A particle in a convex heptagon

The vertices are A(0, 0), B(1, 0), C(7, 1), D(7, 3), E(4, 5), F(2, 5) and G(0, 2). Bound the lowest eigenvalue λ of the continuum −∇² with hard walls.

Bounds are rounded outwards (lower ones down, upper ones up), and mean energies are rounded up. Gaps and errors come from the printed bounds.

Each side has a linear function d that vanishes on it, and a point's distance from it is d/|∇d|.

side | function | length | value at (3, 3) | length/distance
AB | d₁ = y | 1 | 3 | 1/3
BC | d₂ = 6y + 1 − x | √37 | 16 | 37/16
CD | d₃ = 7 − x | 2 | 4 | 1/2
DE | d₄ = 23 − 2x − 3y | √13 | 8 | 13/8
EF | d₅ = 5 − y | 2 | 2 | 1
FG | d₆ = 3x + 4 − 2y | √13 | 7 | 13/7
GA | d₇ = x | 2 | 3 | 2/3

The area is S = 26, the perimeter P = 20.294, and the last column adds up to Q = 8.2946. As 3d₂ + 16d₅ + d₆ = 87, the inradius is R ≤ 87/(3√37 + 16 + √13) ≤ 2.299. With j = 2.4048255… the first zero of J₀, the classical inequalities for convex regions give:

name | inequality | bound
Hersch | λ ≥ (π/2R)² | 0.4668
Makai | λ ≥ (πP/4S)² | 0.3758
Faber–Krahn | λ ≥ πj²/S | 0.6987
Pólya–Szegő | λ ≤ j²Q/2S | 0.9225
Pólya | λ ≤ (πP/2S)² | 1.504

Next, |∇ψ|² = (∂yψ)² + (∂xψ)². The longest chords in these directions are (29/6)×(0, 1) (between F and (2, 1/6)) and 7×(1, 0) (between G and (7, 2)). On a chord t×v, the squared derivative along v costs at least π²/t², so λ ≥ π²(36/841 + 1/49) ≥ 0.6239.

Barta's bound is the infimum of −∇²φ/φ for a positive φ. With φ = d₁^0.1 d₂^0.9 d₃^0.8 d₄^0.4 d₅^0.6 d₆^0.4 d₇^0.6 that ratio is

0.09/d₁² + 3.33/d₂² + 0.16/d₃² + 3.12/d₄² + 0.24/d₅² + 3.12/d₆² + 0.24/d₇² − 1.08/(d₁d₂) + 0.24/(d₁d₄) + 0.12/(d₁d₅) + 0.16/(d₁d₆) − 1.44/(d₂d₃) + 11.52/(d₂d₄) + 6.48/(d₂d₅) + 10.8/(d₂d₆) + 1.08/(d₂d₇) − 1.28/(d₃d₄) + 1.92/(d₃d₆) + 0.96/(d₃d₇) − 1.44/(d₄d₅) + 0.96/(d₄d₇) − 0.96/(d₅d₆) − 1.44/(d₆d₇).

Exact Bernstein coefficients on 20 triangles show it to be at least 0.548. At (3.5, 2.9), where d = (2.9, 14.9, 3.5, 7.3, 2.1, 8.7, 3.5), it is 0.5495. This bound is below Faber–Krahn's.

Crouzeix–Raviart elements prove λ₂ ≥ 1.63, so Temple's bound is mean − variance/(1.63 − mean). The trial states are d₁d₂d₃d₄d₅d₆d₇ times a polynomial. The mean energy and variance below belong to the polynomial that is best for Temple, and Rayleigh's upper bound has its own.

degree | terms | mean | variance | Temple | Rayleigh | gap/Rayleigh | time
0 | 1 | 0.8781 | 0.46763 | 0.2561 | 0.8781 | 71% | 9 ms
1 | 3 | 0.9060 | 0.4339 | 0.3066 | 0.8692 | 65% | 10 ms
2 | 6 | 0.8783 | 0.3368 | 0.4302 | 0.8327 | 48% | 20 ms
4 | 15 | 0.9028 | 0.21672 | 0.6047 | 0.8230 | 27% | 20 ms
6 | 28 | 0.9106 | 0.16475 | 0.6815 | 0.8206 | 17% | 40 ms
8 | 45 | 0.90643 | 0.13772 | 0.7160 | 0.81976 | 13% | 70 ms

Lehmann–Goerisch with 926 quintic finite-element functions gives 0.8189663 ≤ λ ≤ 0.8189669. Measured from the latter, Temple's error at degree 8 is about 130 times Rayleigh's. At B, with 170.5°, ψ grows as r^1.06, but these polynomials as r².